Classical Heisenberg spins on the checkerboard lattice, with J₁, J₂, J₂′ and J₃

The infinite checkerboard lattice consists of the integer points (x, y) with x + y odd, with metric R² = x² + y². Only symmetries that also keep the grid of points with x and y both even count. Each site has a classical unit vector S in three dimensions, and H = Σ J Sᵢ·Sⱼ, counting each pair once, with couplings labelled by symmetry class.

class | R² | example | pairs per site
1 | 2 | (1,0) to (0,1) | 2
2 | 4 | (−1,0) to (1,0) | 1
2′ | 4 | (0,1) to (2,1) | 1
3 | 8 | (−1,0) to (1,2) | 2

Bound the ground-state energy per site, E₀, for (J₁, J₂, J₂′, J₃) = (−20, 21, −22, 19), (6, 4, −2, 1), (3, 1, 2, 1) and (6, 2, 5, −6).

Decimal bounds are rounded outwards (lower ones down, upper ones up). Gaps come from the printed bounds.

The Luttinger–Tisza method relaxes |S| = 1 on every site to ⟨|S|²⟩ = 1 on average. The energy is then a quadratic form in Fourier modes, so E₀ ≥ min λ(k), where λ is the lowest eigenvalue of Λ = ½ Σ J e^(ik·r), summed over the separations r from one sublattice to another. Here k·r = ux + vy, and the sublattices are those of (0,1) and (1,0). The nonzero upper entries are
Λ₁₁ = J₂ cos 2v + J₂′ cos 2u + 2J₃ cos 2u cos 2v
Λ₁₂ = 2J₁ cos u cos v
Λ₂₂ = J₂ cos 2u + J₂′ cos 2v + 2J₃ cos 2u cos 2v

Symmetric points of the zone, with some exact eigenvalues, are:
k₁ = (0°, 0°): J₂ + J₂′ + 2J₃ − 2J₁, 2J₁ + J₂ + J₂′ + 2J₃
k₂ = (90°, 0°): J₂ − J₂′ − 2J₃, J₂′ − J₂ − 2J₃
k₃ = (90°, 90°): 2J₃ − J₂ − J₂′ (×2)

For (−20, 21, −22, 19), in terms of each class's mean C = ⟨Sᵢ·Sⱼ⟩, the energy per site is E = −40C₁ + 21C₂ − 22C₂′ + 38C₃ ≥ −121. A squared sum of the spins a, b, c, … of a cluster is never negative, and averaging it over the cluster's symmetry images constrains these means. Brackets give the classes of its pairs. Elaborate squares can do better than simple ones, but are listed only where they match the best bound from λ.
On the square a (0,−1), b (−1,0), c (1,0), d (0,1) [ab, ac, bd, cd in class 1; ad, bc in 2], ⟨|b + c − a − d|²⟩ = 4 − 8C₁ + 4C₂, so L₁ = 1 − 2C₁ + C₂ ≥ 0. So E + 81 = 20L₁ + (1 + C₂) + 22(1 − C₂′) + 38(1 + C₃) ≥ 0.
In floating point, λ = −3, −81, 39 at the symmetric points. The least found is −81, at k₂.
Coplanar spins at azimuth k·r + φ on the site at r (one φ for each sublattice), with k = (105.5°, 0°), φ = (0°, 180°), all at polar angle 90° (as whenever none is given), have C = (0.2672384, 0.0714163, 0.0714163, −0.8571673) and E ≤ −43.3333. Collinear spins with periods (4,0), (0,4), pointing along [0,0,−1] at (1,0), (0,1), (2,1), (1,2); [0,0,1] at (3,0), (0,3), (3,2), (2,3), have C = (0, −1, 1, −1) and E = −81. So E₀ = −81. Relative to the size of the upper bound, the gaps were 49% (bonds) and 0 (squares). The lower bound used only ⟨|S|²⟩ = 1, so it holds for every mode. The uniform mode has eigenvalue −3, so at magnetization M, E ≥ −81 + 78M², and a field h ≥ 156, which adds −hM, saturates the spins.

For (6, 4, −2, 1), E = 12C₁ + 4C₂ − 2C₂′ + 2C₃ ≥ −20.
On the sites of L₁, ⟨|a + b + c + d|²⟩ = 4 + 8C₁ + 4C₂, so L₂ = 1 + 2C₁ + C₂ ≥ 0.
On the square a (−1,0), b (1,0), c (−1,2), d (1,2) [ab, cd in 2; ac, bd in 2′; ad, bc in 3], ⟨|b + c − a − d|²⟩ = 4 − 4C₂ − 4C₂′ + 4C₃, so L₃ = 1 − C₂ − C₂′ + C₃ ≥ 0. So E + 8 = 6L₂ + 2L₃ ≥ 0.
Here λ = −8, −8, 0 at the symmetric points. The least found is −8, at k₁ and k₂.
Collinear spins with k = (0°, 0°), φ = (0°, 180°) have C = (−1, 1, 1, 1) and E = −8. So E₀ = −8. The gaps were 150% (bonds) and 0 (squares).

For (3, 1, 2, 1), E = 6C₁ + C₂ + 2C₂′ + 2C₃ ≥ −11.
On the centred square a (0,−1), b (2,−1), c (1,0), d (0,1), e (2,1) [ac, bc, cd, ce in 1; ad, be in 2; ab, de in 2′; ae, bd in 3], L₄ = ⟨|a + b + c + d + e|²⟩ = 5 + 8C₁ + 4C₂ + 4C₂′ + 4C₃ ≥ 0.
On the square a (1,0), b (0,1), c (2,1), d (1,2) [ab, ac, bd, cd in 1; ad, bc in 2′], ⟨|a + b + c + d|²⟩ = 4 + 8C₁ + 4C₂′, so L₅ = 1 + 2C₁ + C₂′ ≥ 0.
On (0,−1), (1,0), (2,1) [ab, bc in 1; ac in 3], L₆ = ⟨|a + b + c|²⟩ = 3 + 4C₁ + 2C₃ ≥ 0. So E + 15/4 = (1/4)L₄ + L₅ + (1/2)L₆ ≥ 0.
Here λ = −1, −3, −1 at the symmetric points. The least found is −3.4245, at k = (67.5°, 0°). A grid of N steps along each reciprocal period misses at most B(2π/N)²/8, where B sums bounds on Λ's second derivatives in those phases. With B = 11, the grids N = 8, 64, 8192 (refined only where needed, in interval arithmetic) each have the least λ = −3.42449, and so prove E₀ ≥ −4.28, −3.438, −3.4245. The eigenvector there would need |S|² = (1.35, 0.65) on the sublattices.
Coplanar spins with k = (64.6°, 0°), φ = (0°, 180°) have C = (−0.42894, 0.18399, 0.18399, −0.63203) and E ≤ −3.2857. Noncoplanar spins, optimized in the 32-site cell with periods (4,0), (0,16) (directions not listed), have C = (−0.30524, 0.45694, −0.21732, −0.76038) and E ≤ −3.3299. So −3.4245 ≤ E₀ ≤ −3.3299. The gaps were 230% (bonds), 13% (squares) and 2.8% (Luttinger–Tisza).

For (6, 2, 5, −6), E = 12C₁ + 2C₂ + 5C₂′ − 12C₃ ≥ −31. Better, E + 19 = 2L₂ + 4L₅ + (1 + C₂′) + 12(1 − C₃) ≥ 0.
Here λ = −17, 9, −19 at the symmetric points. The least found is −19, at k₃.
Collinear spins with k = (90°, 90°), φ = (0°, 0°) have C = (0, −1, −1, 1) and E = −19. So E₀ = −19. The gaps were 63% (bonds) and 0 (squares).